One electron on the bare nuclei of C₄H₉NO (SMILES CC(C)NC=O)

The 15 nuclei of C₄H₉NO are fixed by this idealized Z-matrix, in bohr and degrees:
C1
C2 C1 2.9
C3 C2 2.9 C1 111
N4 C2 2.75 C1 110 C3 125
C5 N4 2.6 C2 122 C1 155
O6 C5 2.3 N4 126 C2 −5
H7 C1 2.05 C2 111 C3 180
H8 C1 2.05 C2 111 C3 60
H9 C1 2.05 C2 111 C3 −60
H10 C2 2.05 C1 109 H7 60
H11 C3 2.05 C2 111 C1 −60
H12 C3 2.05 C2 111 C1 60
H13 C3 2.05 C2 111 C1 180
H14 N4 1.9 C2 119 C1 −40
H15 C5 2.1 N4 112 C2 175
One nonrelativistic electron in ℝ³ has H = −½Δ − Σ Zᵢ/rᵢ in atomic units. We enclose the deepest levels of this ion, C₄H₉NO⁴⁷⁺.

Bounds are rounded outwards (lower ones down, upper ones up). Percentages come from the printed numbers.

Near a nucleus Z, the other 14 attract by Φ + U₁ + U₂ + …, where the multipole Uₗ has the angular mean square (Mₗrˡ)²/(2l+1), so M₁ is the field. Its 1s level should be near e = −Z²/2 − Φ. Distances are shown rounded, but all sums use them unrounded.
C1: Φ = 6/2.9 + 6/4.78 + 7/4.63 + 6/7.03 + 8/8.09 + 3×1/2.05 + 1/4.06 + 2×1/5.26 + 1/6.57 + 1/4.999 + 1/8.48 ≈ 9.239, so e ≈ −27.239. The fields, 0.71 from C2, 0.33 from N4, 0.26 from C3, 0.24 from H7 and 10 more, combine to M₁ = 1.34; M₂ = 0.251 and M₃ = 0.195.
C2: Φ = 2×6/2.9 + 7/2.75 + 6/4.68 + 8/5.43 + 6×1/4.11 + 1/2.05 + 1/4.03 + 1/6.46 ≈ 11.789, so e ≈ −29.789. The fields, 0.93 from N4, 0.71 from C1, 0.71 from C3, 0.27 from C5 and 10 more, combine to M₁ = 0.788; M₂ = 0.276 and M₃ = 0.271.
C3: Φ = 6/4.78 + 6/2.9 + 7/4.70 + 6/6.13 + 8/6.50 + 1/6.57 + 2×1/5.26 + 1/4.06 + 3×1/2.05 + 1/5.64 + 1/7.83 ≈ 9.572, so e ≈ −27.572. The fields, 0.71 from C2, 0.32 from N4, 0.26 from C1, 0.24 from H11 and 10 more, combine to M₁ = 1.34; M₂ = 0.236 and M₃ = 0.193.
N4: Φ = 6/4.63 + 6/2.75 + 6/4.70 + 6/2.6 + 8/4.37 + 1/5.06 + 1/6.41 + 1/5.21 + 1/3.84 + 1/6.46 + 1/5.27 + 1/5.16 + 1/1.9 + 1/3.91 ≈ 11.022, so e ≈ −35.522. The fields, 0.89 from C5, 0.79 from C2, 0.42 from O6, 0.28 from C1 and 10 more, combine to M₁ = 1.10; M₂ = 0.525 and M₃ = 0.260.
C5: Φ = 6/7.03 + 6/4.68 + 6/6.13 + 7/2.6 + 8/2.3 + 1/7.26 + 1/8.63 + 1/7.79 + 1/4.87 + 1/7.90 + 1/6.97 + 1/5.70 + 1/3.86 + 1/2.1 ≈ 11.054, so e ≈ −29.054. The fields, 1.5 from O6, 1.0 from N4, 0.27 from C2, 0.23 from H15 and 10 more, combine to M₁ = 1.49; M₂ = 0.772 and M₃ = 0.403.
O6: Φ = 6/8.09 + 6/5.43 + 6/6.50 + 7/4.37 + 6/2.3 + 1/8.42 + 1/9.32 + 1/9.21 + 1/4.83 + 1/7.95 + 1/7.82 + 1/5.59 + 1/5.98 + 1/3.85 ≈ 8.381, so e ≈ −40.381. The fields, 1.1 from C5, 0.37 from N4, 0.20 from C2, 0.14 from C3 and 10 more, combine to M₁ = 1.91; M₂ = 0.561 and M₃ = 0.219.

Cutting space into disjoint balls and their exterior, with Neumann conditions, lowers every level. For a nucleus alone in a ball of radius d, the slopes of hydrogen's regular s and p solutions at Zd give floors, in units of Z²: O (d = 1) has its first two levels above −0.501×64 and −0.159×64; N (d = 0.8) has its first two levels above −0.503×49 and −0.181×49; C (d = 0.9) has its first two levels above −0.504×36 and −0.183×36; H (d = 0.6) has no level under −2.557. In N4's ball the others attract by at most Σ Z/(distance − 0.8) ≈ 6/3.83 + 6/1.95 + 6/3.90 + 6/1.8 + 8/3.57 + 1/4.26 + 1/5.61 + 1/4.41 + 1/3.04 + 1/5.66 + 1/4.47 + 1/4.36 + 1/1.1 + 1/3.11, which rounds up to 14.6. The exterior's potential is harmonic, so it is lowest on some ball's surface. For each ball, here are that attraction, the floors under its first two levels, and the floor under the potential on its surface.
ball | others | first | second | surface
C1 | 12.5 | −30.7 | −19.1 | −19.2
C2 | 16.4 | −34.6 | −23.0 | −23.1
C3 | 12.9 | −31.1 | −19.5 | −19.6
N4 | 14.6 | −39.3 | −23.5 | −23.4
C5 | 16.0 | −34.2 | −22.6 | −22.7
O6 | 11.7 | −43.8 | −21.9 | −19.7
H10 (the worst H) | 14.8 | −17.4 | – | −16.5
So at most 6 levels lie under ρ = −23.5, set by N4's second level, and the ground energy is at least −43.8, against −1152 for the united atom.

With that count, Temple's lower bound lies about σ²/(−23.5 − e) under the energy of a trial function with variance σ². A plain 1s has σ² ≈ M₁²/Z² + 9M₂²/2Z⁴ + 45M₃²/Z⁶. The factor 1 + Σ Uₗ(1/(lZ²) + r/((l+1)Z)), over l ≤ L, cancels those multipoles and gains about 9M₁²/4Z⁴ + 15M₂²/2Z⁶ + 525M₃²/8Z⁸.
C1: σ² ≈ 1.34²/36 + 0.251²/288 + 0.195²/1037 ≈ 0.050, and with every remainder bounded it is at most 0.051, costing 0.051/3.74 = 0.014. Polarizing gains 0.0031 + 1.0×10⁻⁵ + 1.5×10⁻⁶, and leaves σ² ≤ 0.00056, 0.00016, 0.00011 for L = 1, 2, 3.
C2: σ² ≈ 0.788²/36 + 0.276²/288 + 0.271²/1037 ≈ 0.018, and with every remainder bounded it is at most 0.018, costing 0.018/6.29 = 0.0029. Polarizing gains 0.0011 + 1.2×10⁻⁵ + 2.9×10⁻⁶, and leaves σ² ≤ 0.00040, 0.00011, 2.0×10⁻⁵ for L = 1, 2, 3.
C3: σ² ≈ 1.34²/36 + 0.236²/288 + 0.193²/1037 ≈ 0.050, and with every remainder bounded it is at most 0.051, costing 0.051/4.07 = 0.013. Polarizing gains 0.0031 + 9.0×10⁻⁶ + 1.5×10⁻⁶, and leaves σ² ≤ 0.00052, 0.00015, 0.00011 for L = 1, 2, 3.
N4: σ² ≈ 1.10²/49 + 0.525²/534 + 0.260²/2614 ≈ 0.025, and with every remainder bounded it is at most 0.026, costing 0.026/12.0 = 0.0022. Polarizing gains 0.0011 + 1.8×10⁻⁵ + 7.7×10⁻⁷, and leaves σ² ≤ 0.00058, 4.4×10⁻⁵, 1.3×10⁻⁵ for L = 1, 2, 3.
C5: σ² ≈ 1.49²/36 + 0.772²/288 + 0.403²/1037 ≈ 0.064, and with every remainder bounded it is at most 0.065, costing 0.065/5.55 = 0.012. Polarizing gains 0.0039 + 9.6×10⁻⁵ + 6.3×10⁻⁶, and leaves σ² ≤ 0.0026, 0.00041, 0.00018 for L = 1, 2, 3.
O6: σ² ≈ 1.91²/64 + 0.561²/910 + 0.219²/5825 ≈ 0.057, and with every remainder bounded it is at most 0.058, costing 0.058/16.9 = 0.0034. Polarizing gains 0.0020 + 9.0×10⁻⁶ + 1.9×10⁻⁷, and leaves σ² ≤ 0.00052, 4.5×10⁻⁵, 3.3×10⁻⁵ for L = 1, 2, 3.

Lehmann's method treats the 6 functions together: if (H−λ)(H−ρ) is negative on the span of m of them, m levels lie between λ and ρ. Terms between sites are bounded by Cauchy–Schwarz. This and Ritz's upper bounds take 1.1 s of interval arithmetic. The table has each level's enclosure without polarization, its widths before rounding as L grows, and the best enclosure.
level | near | L=0 | widths at L=1, 2, 3 | best | width/Φ
1 | O6 | [−40.3846, −40.3811] | 3×10⁻⁵, 2×10⁻⁶, 2×10⁻⁶ | [−40.383201, −40.383198] | 4×10⁻⁵%
2 | N4 | [−35.5241, −35.5219] | 5×10⁻⁵, 4×10⁻⁶, 1×10⁻⁶ | [−35.5230757, −35.5230746] | 1×10⁻⁵%
3 | C2 | [−29.7923, −29.7894] | 6×10⁻⁵, 2×10⁻⁵, 3×10⁻⁶ | [−29.790551, −29.790547] | 3×10⁻⁵%
4 | C5 | [−29.066, −29.053] | 0.0005, 7×10⁻⁵, 3×10⁻⁵ | [−29.05781, −29.05777] | 0.0004%
5 | C3 | [−27.585, −27.571] | 0.0001, 3×10⁻⁵, 2×10⁻⁵ | [−27.57505, −27.57502] | 0.0003%
6 | C1 | [−27.253, −27.239] | 0.0001, 4×10⁻⁵, 3×10⁻⁵ | [−27.24230, −27.24227] | 0.0003%

The C levels spread over at least 2.54, from C2 up to C1. To more digits C5's e is in [−29.0538048, −29.0538047], so level 4 lies between 0.00396 and 0.00401 below it. The balls' −43.8 was 8.5% too low.